Two bosons and an impurity in a one-dimensional trap

Two identical bosons A of mass 3 and an atom B of mass 2 move on a continuous line, each in a harmonic trap with ħ = ω = 1. Pairs repel by gδ(x − x′), with g(AA) = 0.5 and g(AB) = 5. E is the third level of odd parity of the internal motion, without the centre of mass's ½.

Bounds are rounded outwards (lower ones down, upper ones up). Gaps come from the printed numbers.

In mass-scaled coordinates this is a plane oscillator, where a pair of reduced mass μ makes a δ line of strength γ = g√μ: 0.5√(3/2) = 0.61237 for AA and 5√(6/5) = 5.4772 for AB. Each ordering fills a wedge of angle φ, with cos²φ = (3/2) × (6/5)/3² = 1/5 (63.435°) for AAB and cos²φ = (6/5) × (6/5)/2² = 9/25 (53.130°) for ABA. Free levels are 2, 4, 4, 6, 6, 6, 8, 8, …, and hard cores on all three pairs give 1 + 360°/63.435° in AAB, so 4 ≤ E ≤ 6.676.

In the free states with (3, 0) and (1, 2) quanta along and across AA, √π V = 0.61237 × [[1, 0], [0, 1/2]] + 2 × 5.4772 × [[1/5, −0.1386], [−0.1386, 29/50]] ≈ [[2.803, −1.518], [−1.518, 6.660]], with eigenvalues 2.277 and 7.186, so first order estimates 4 + 7.186/√π = 8.054, beyond even the hard-core value.

Weinstein weakens each line by letting it act on only n Hermite modes. With G their free resolvent, each negative eigenvalue of 1/γ + G(ε) is a level lifted above ε. Take ε = 4.72 and the mode x exp(−x²/2), which leaves 3.22 for the motion across. On one line G = Γ(−1.36)/2Γ(−0.86) = −0.1844. Between lines whose directions differ by θ, √π G = Σⱼ C(2j, j) 4⁻ʲ cos²ʲ⁻¹θ (cos²θ − 2j sin²θ)/(2j + 2 − ε):
AA and AB, θ = 63.435°: √(1/5) × [−1/2.72 + (7/10)/0.72 − (9/40)/1.28 − (23/400)/3.28 − (217/16000)/5.28 + …], so the whole series gives G = 0.1030
AB and the other AB, θ = 180° − 53.130°: −√(9/25) × [−1/2.72 + (23/50)/0.72 − (297/1000)/1.28 − 0.141/3.28 − 0.0607/5.28 + …], so G = 0.0069.
On AA and the normalized sum of the AB modes (whose coupling to AA gains √2), 1/γ + G = [[1.6330 − 0.1844, 0.1457], [0.1457, 0.1826 − 0.1844 + 0.0069]], with eigenvalues −0.0095 and 1.46. Of three free levels under 4.72, two can stay, so E ≥ 4.72. At 4.77, [[1.486, 0.123], [0.123, 0.058]] lifts zero of three, too few.

Rayleigh–Ritz with polynomials in each wedge's polar coordinates gives upper bounds. Gaps are relative to the shift from 4, about 1.30.
n | trial functions | lower | upper | gap | time
1 | hard cores | 4.72 | 6.68 | 151% | 70 ms
2 | 12 | 5.28 | 5.93 | 50% | 80 ms
4 | 40 | 5.30121 | 5.30184 | 0.048% | 90 ms
8 | 84 | 5.3012710 | 5.3012740 | 0.00023% | 0.12 s
16 | 180 | 5.30127312 | 5.30127335 | 1.8×10⁻⁵% | 0.20 s
So 5.30127312 ≤ E ≤ 5.30127335. Eight modes give 5.065 without AA (whose trial ⟨V⟩ is 0.218) and 4.274 without AB (whose trial ⟨V⟩ is 0.203).

The same methods enclose the other low levels of this symmetry.
level | free | bounds (lower at n = 8) | all cores hard
lowest | 2 | [2.657266, 2.657336] | 1 + 180°/63.435° ≈ 3.838 in AAB
second | 4 | [4.59802, 4.59824] | 3 + 180°/63.435° ≈ 5.838 in AAB
fourth | 6 | [6.55641, 6.55685] | 1 + 360°/53.130° ≈ 7.776 in ABA
fifth | 6 | [7.187310, 7.187316] | 5 + 180°/63.435° ≈ 7.838 in AAB
sixth | 6 | [7.288711, 7.288719] | 3 + 360°/63.435° ≈ 8.675 in AAB

Scaling all couplings:
g(AA), g(AB) | lower at n = 16 | upper
0.05, 0.5 | 4.3474810 | 4.3474811
0.25, 2.5 | 5.0044846 | 5.0044847
1, 10 | 5.6042866 | 5.6042876
5, 50 | 6.3098679 | 6.3098682